Error bounds on the spin population of Al in AlSe

AlSe has a bond of 2.18 Å, with z pointing from Al to Se. Ĥ is the Coulomb Hamiltonian of 9 electrons (38 more are frozen) in 8 orbitals: 10σ² 11σ² 5π⁴ 12σ¹ of Hartree–Fock (ROHF) in cc-pVTZ, and the 3 virtual combinations closest to the STO-3G space. Its rounded integrals define a finite-basis problem, not the continuum one. Energies are in mEh, with totals counted from E(ROHF) = −2641.826 Eh. The spin-averaged Fock levels are 10σ −832 (88% on Se), 11σ −442 (58% on Se), 5π −326 (88% on Se), 12σ −199 (81% on Al), 6π 229 (88% on Al) and 13σ 463 (64% on Al). Percentages are uncertified weights of orbitals on atoms and, below, of vectors in excitations i → a of the ROHF determinant (only the largest are listed).

ψ is the lowest of 616 ²A₁ states (in C₂v), and A is the spin population of Al, n↑ − n↓ on that atom for the largest S_z. Operators are projected on these states. Atomic orbitals are the valence STO-3G functions, projected on the active orbitals and Löwdin-orthogonalized. Enclose ⟨A⟩ in ψ from the means E, a and standard deviations σ, Δ of Ĥ, A in trial states φ: configuration interaction truncated by excitation rank. A sharp floor under the second level may be used. Bounds are rounded outwards. Widths are taken from the printed bounds; other table entries, intermediate steps and diagnostics use unrounded values.

As an exception, ratios quoted in the text come from the printed numbers. Bounds on sin θ and the margin after ± are rounded up, and the worst-case cos θ down.

The one-electron matrix of n↑ has the rounded eigenvalues 0 (×4), 1 (×4). Filling the unrounded ones from either end with 5 up spins and 4 down spins gives A₋ = −3 ≤ A ≤ A₊ = 4. The determinant's Δ² = 0.640² is 35% 5π → 6π, 23% 11σ → 12σ and 18% 11σ → 13σ, and its σ² = 190² is 20% 11σ 5π → 6π 13σ, 17% 5π² → 6π² and 9.8% 11σ² → 13σ². The second ²A₁ level (84% 11σ → 12σ), rounded down, is β = 111. A verified Cholesky factorization of Ĥ − β plus a rank-one term proves that only ψ lies below it (this step needs the whole matrix, and is not timed below).

Write ψ = φ cos θ + χ sin θ, with χ ⊥ φ. Any admixture of levels above β adds to the spread of φ's energy, so (Temple, Eckart) tan θ ≤ σ/(β − E), which for CISD is 61.33/(111 + 35.3): at worst, sin θ = 0.387 and cos θ = 0.9220. If B ⪰ 0 has mean b in φ, Cauchy–Schwarz gives ⟨B⟩ ≥ ⟨ψ|B|φ⟩²/b ≥ (b cos θ − Δ sin θ)²/b for a positive bracket (Weinhold). Here a = 0.752 and Δ = 0.7014. For B = A + 3 the bracket is 3.752×0.9220 − 0.7014×0.387 = 3.188, so ⟨A⟩ ≥ −3 + 3.188²/3.752 ≈ −0.3. For B = 4 − A the bracket is 3.248×0.9220 − 0.7014×0.387 = 2.723, so ⟨A⟩ ≤ 4 − 2.723²/3.248 ≈ 1.72. Without Δ, the bound a ± (A₊ − A₋) sin θ = 0.752 ± 2.71 is 2.7 times as wide.

The same steps for each trial state, with the milliseconds taken to find it, give:
φ | dimension | ms | E | σ | a | Δ | sin θ ≤ | lower | upper
ROHF | 1 | <0.1 | 0.0 | 190 | 0.816 | 0.640 | 0.864 | −2.51 | 3.66
CIS | 12 | 0.2 | −4.7 | 181 | 0.740 | 0.662 | 0.843 | −2.44 | 3.56
CISD | 79 | 0.6 | −35.3 | 61.3 | 0.752 | 0.701 | 0.387 | −0.29 | 1.72
CISDT | 258 | 3 | −36.9 | 25.0 | 0.756 | 0.700 | 0.167 | 0.42 | 1.08
CISDTQ | 478 | 13 | −37.1 | 11.2 | 0.756 | 0.702 | 0.0751 | 0.63 | 0.88
CISDTQ5 | 588 | 23 | −37.2 | 1.40 | 0.756 | 0.702 | 0.00942 | 0.742 | 0.770
CISDTQ56 | 614 | 26 | −37.2 | 0.0843 | 0.7563 | 0.702 | 0.000570 | 0.7555 | 0.7572

The ROHF value, 0.815595, is first excluded by CISDTQ5, and CISDTQ56 proves that correlation in this space lowers ⟨A⟩ by 0.0583 to 0.0601. ⟨A⟩ is positive, as CISDT is the first to prove. The width at CISDTQ56 is 2.9% of 0.0593, the distance from ROHF's 0.8156 to the uncertified true 0.7563.

Diagonalization (uncertified) gives E₀ = −37.16 and ⟨A⟩ = 0.75633, and locates the slack. For some of the trial states, the table compares the bound on sin θ that an exact E₀ would allow with the true value, and then shows what the error χ is made of and how much it changes ⟨A⟩:
φ | E − E₀ | Eckart's √((E − E₀)/(β − E₀)) | true sin θ | χ | cosine of χ and (A − a)φ | linear term, sin 2θ ⟨χ, Aφ⟩ | ⟨A⟩ − a
CISD | 1.8 | 0.12 | 0.035 | 70% triples | 0.078 | 0.0038 | 0.0038
CISDT | 0.30 | 0.046 | 0.013 | 83% quadruples | 0.016 | 0.00029 | 0.00031
CISDTQ | 0.042 | 0.017 | 0.0041 | 91% 5-fold excitations | 0.021 | 0.00012 | 0.00012
CISDTQ5 | 0.00049 | 0.0019 | 0.00036 | 94% 6-fold excitations | 0.0050 | 2.5×10⁻⁶ | 2.5×10⁻⁶

At CISDT, the bound on sin θ is 13 times the truth: it allows for an error only 148 above E₀, while the root-mean-square excitation is 1910. For CISDT, (A − a)φ is 97% singles and χ mainly quadruples, and taking the two as parallel overstates the linear term 62-fold.

With CISDTQ56's sin θ ≤ 0.000570, other observables are bounded too:
observable | range | ROHF | a | Δ | lower | upper
valence s population of Al, the number of electrons in that atomic orbital | [0, 2] | 1.3429 | 1.3762 | 0.626 | 1.3755 | 1.3770
valence population of Se, the number of electrons in its atomic orbitals | [1, 8] | 6.6053 | 6.5102 | 0.803 | 6.5092 | 6.5112

Varying Al–Se, with new orbitals, CISDTQ56 gives:
Al–Se | β − E | σ | sin θ ≤ | range | a | Δ | lower | upper
1.90 Å | 178 | 0.121 | 0.000681 | [−3, 4] | 0.8708 | 0.698 | 0.8698 | 0.8718
2.18 Å | 148 | 0.0843 | 0.000570 | [−3, 4] | 0.7563 | 0.702 | 0.7555 | 0.7572
2.60 Å | 128 | 0.0480 | 0.000376 | [−3, 4] | 0.35575 | 0.603 | 0.35529 | 0.35621
2.90 Å | 147 | 0.0211 | 0.000144 | [−3, 4] | 0.22997 | 0.501 | 0.22982 | 0.23012
3.50 Å | 187 | 0.00307 | 1.64×10⁻⁵ | [−3, 4] | 0.130755 | 0.378 | 0.130742 | 0.130768

So ⟨A⟩ falls at each step from 1.90 Å to 3.50 Å.